Which solvable potential comes closest to a Coulomb-plus-square-root potential for bottom–charm mesons?

In the continuum in three dimensions, H = −0.4∇² + V(r), in GeV and GeV⁻¹, for a reduced mass of 1.25, with V(r) = −0.2/r + 0.7√r. With n radial nodes, bound the levels (n = 2, ℓ = 1), (n = 0, ℓ = 4), (n = 3, ℓ = 0) and (n = 0, ℓ = 6) by pointwise comparison with solvable potentials. Errors, in brackets, are relative to the kinetic energy.

Bounds are rounded outwards (lower ones down, upper ones up). Errors and the gap come from the printed numbers.

Let U be V plus the centrifugal term. If U − W ≥ c everywhere, min–max puts each level above c plus W's level, and U − W ≤ c puts it below. Each c is proved in interval arithmetic, for rounded parameters. Only some of the forms tried are listed. On each side the last is the best, leaving aside any that barely improves on a simpler one. Errors are measured from the middle of the node count's interval.

For n = 2, ℓ = 1, U = −0.2/r + 0.7√r + 0.8/r², and a validated node count gives 2.0059 < E < 2.0060, with a kinetic energy near 0.432.
- The Coulomb form, W = 0.4[s(s − 1)/r² − b/r], has the level 0.4[−b²/(2n + 2s)²]. With s = 2 and b = 7.75: W = 0.8/r² − 3.1/r and U − W ≥ 2.1247, tightest at r ≈ 4.1. Adding 0.4[−(7.75/8)²] ≈ −0.3754 gives E ≥ 1.749 (59%).
- The Pöschl–Teller form, W = 0.4[α²s(s − 1)/sinh²(αr) − α²b(b + 1) sech²(αr)], has the level 0.4[−α²(b − s − 2n)²] if b > s + 2n. With α = 0.17, s = 1.64 and b = 10.9: W = 0.012133376/sinh²(0.17r) − 1.4994476 sech²(0.17r) and U − W ≥ 2.2991, tightest at r ≈ 1.4 and 6.9. Adding 0.4[−(0.17·5.26)²] ≈ −0.3198 gives E ≥ 1.979 (6.2%).
- From below, the search found no gain from moving s away from 2 in the Coulomb form.
- The oscillator form, W = 0.4[s(s − 1)/r² + b²r²], has the level 0.4[b(4n + 2s + 1)]. With s = 2 and b = 0.171: W = 0.8/r² + 0.0116964r² and U − W ≤ 1.2612, tightest at r ≈ 6.2. Adding 0.4[0.171·13] ≈ 0.8892 gives E ≤ 2.151 (34%).
- The trigonometric Rosen–Morse form, W = 0.4[s(s − 1)α²/sin²(αr) − bα cot(αr)], has the level 0.4[−b²/(2n + 2s)² + α²(n + s)²] inside a wall at π/α. With α = 0.22, s = 2.94 and b = 6.69: W = 0.110421696/sin²(0.22r) − 0.58872 cot(0.22r) and U − W ≤ 1.7478, tightest at r ≈ 1.6 and 7.2. Adding 0.4[1.0868² − (6.69/9.88)²] ≈ 0.2891 gives E ≤ 2.037 (7.2%).
- From above, the search found no gain from moving s away from 2 in the oscillator form.
The gap is 13%. This is how far the two best curves lie from U:
r | 0.97 | 3 | 6.4 | 7.9 | 9.4
probability inside r | 2% | 15% | 49% | 85% | 98%
Pöschl–Teller, below | 0.0516 | 0.0610 | 0.0021 | 0.0103 | 0.0592
trigonometric Rosen–Morse, above | 0.1594 | 0.0483 | 0.0053 | 0.0057 | 0.0763

For n = 0, ℓ = 4, U = −0.2/r + 0.7√r + 8/r², and a validated node count gives 1.97042 < E < 1.97043, with a kinetic energy near 0.418.
- Coulomb, with s = 5 and b = 10.1: W = 8/r² − 4.04/r and U − W ≥ 2.3331, tightest at r ≈ 4.9. Adding 0.4[−(10.1/10)²] ≈ −0.4080 gives E ≥ 1.925 (11%).
- Pöschl–Teller, with α = 0.13, s = 4.48 and b = 13.7: W = 0.105391104/sinh²(0.13r) − 1.3613964 sech²(0.13r) and U − W ≥ 2.5424, tightest at r ≈ 6.6. Adding 0.4[−(0.13·9.22)²] ≈ −0.57466 gives E ≥ 1.9677 (0.65%).
- Oscillator, with s = 5 and b = 0.191: W = 8/r² + 0.0145924r² and U − W ≤ 1.1642, tightest at r ≈ 5.4. Adding 0.4[0.191·11] ≈ 0.8404 gives E ≤ 2.005 (8.3%).
- Trigonometric Rosen–Morse, with α = 0.16, s = 6.34 and b = 12.4: W = 0.346681344/sin²(0.16r) − 0.7936 cot(0.16r) and U − W ≤ 1.94386, tightest at r ≈ 3.9. Adding 0.4[1.0144² − (12.4/12.68)²] ≈ 0.02907 gives E ≤ 1.9730 (0.62%).

For n = 3, ℓ = 0, U = −0.2/r + 0.7√r, and a validated node count gives 2.1046 < E < 2.1047, with a kinetic energy near 0.455.
- Pöschl–Teller, with α = 0.2, s = 0.73 and b = 10.2: W = −0.0031536/sinh²(0.2r) − 1.82784 sech²(0.2r) and U − W ≥ 2.2187, tightest at r ≈ 0.51 and 7.1. Adding 0.4[−(0.2·3.47)²] ≈ −0.1927 gives E ≥ 2.026 (17%).
- Oscillator, with s = 1 and b = 0.158: W = 0.0099856r² and U − W ≤ 1.3344, tightest at r ≈ 6.9. Adding 0.4[0.158·15] ≈ 0.9480 gives E ≤ 2.283 (39%).
- Trigonometric Rosen–Morse, with α = 0.23, s = 2.02 and b = 5.37: W = 0.043598064/sin²(0.23r) − 0.49404 cot(0.23r) and U − W ≤ 1.7718, tightest at r ≈ 1.0 and 8.0. Adding 0.4[1.1546² − (5.37/10.04)²] ≈ 0.4188 gives E ≤ 2.191 (19%).

For n = 0, ℓ = 6, U = −0.2/r + 0.7√r + 16.8/r², and a validated node count gives 2.25490 < E < 2.25491, with a kinetic energy near 0.469.
- Coulomb, with s = 7 and b = 15: W = 16.8/r² − 6/r and U − W ≥ 2.6769, tightest at r ≈ 6.5. Adding 0.4[−(15/14)²] ≈ −0.4592 gives E ≥ 2.217 (8.1%).
- Pöschl–Teller, with α = 0.099, s = 6.29 and b = 19.2: W = 0.13044778164/sinh²(0.099r) − 1.520487936 sech²(0.099r) and U − W ≥ 2.90704, tightest at r ≈ 8.0. Adding 0.4[−(0.099·12.91)²] ≈ −0.65341 gives E ≥ 2.2536 (0.28%).
- Oscillator, with s = 7 and b = 0.159: W = 16.8/r² + 0.0101124r² and U − W ≤ 1.3284, tightest at r ≈ 6.8. Adding 0.4[0.159·15] ≈ 0.9540 gives E ≤ 2.283 (6.0%).
- Trigonometric Rosen–Morse, with α = 0.13, s = 8.62 and b = 16.8: W = 0.444026544/sin²(0.13r) − 0.8736 cot(0.13r) and U − W ≤ 2.13407, tightest at r ≈ 5.1. Adding 0.4[1.1206² − (16.8/17.24)²] ≈ 0.12245 gives E ≤ 2.2566 (0.36%).

By these comparisons, the step from (n = 0, ℓ = 4) up to (n = 2, ℓ = 1) is between 0.006 and 0.070, which proves their order.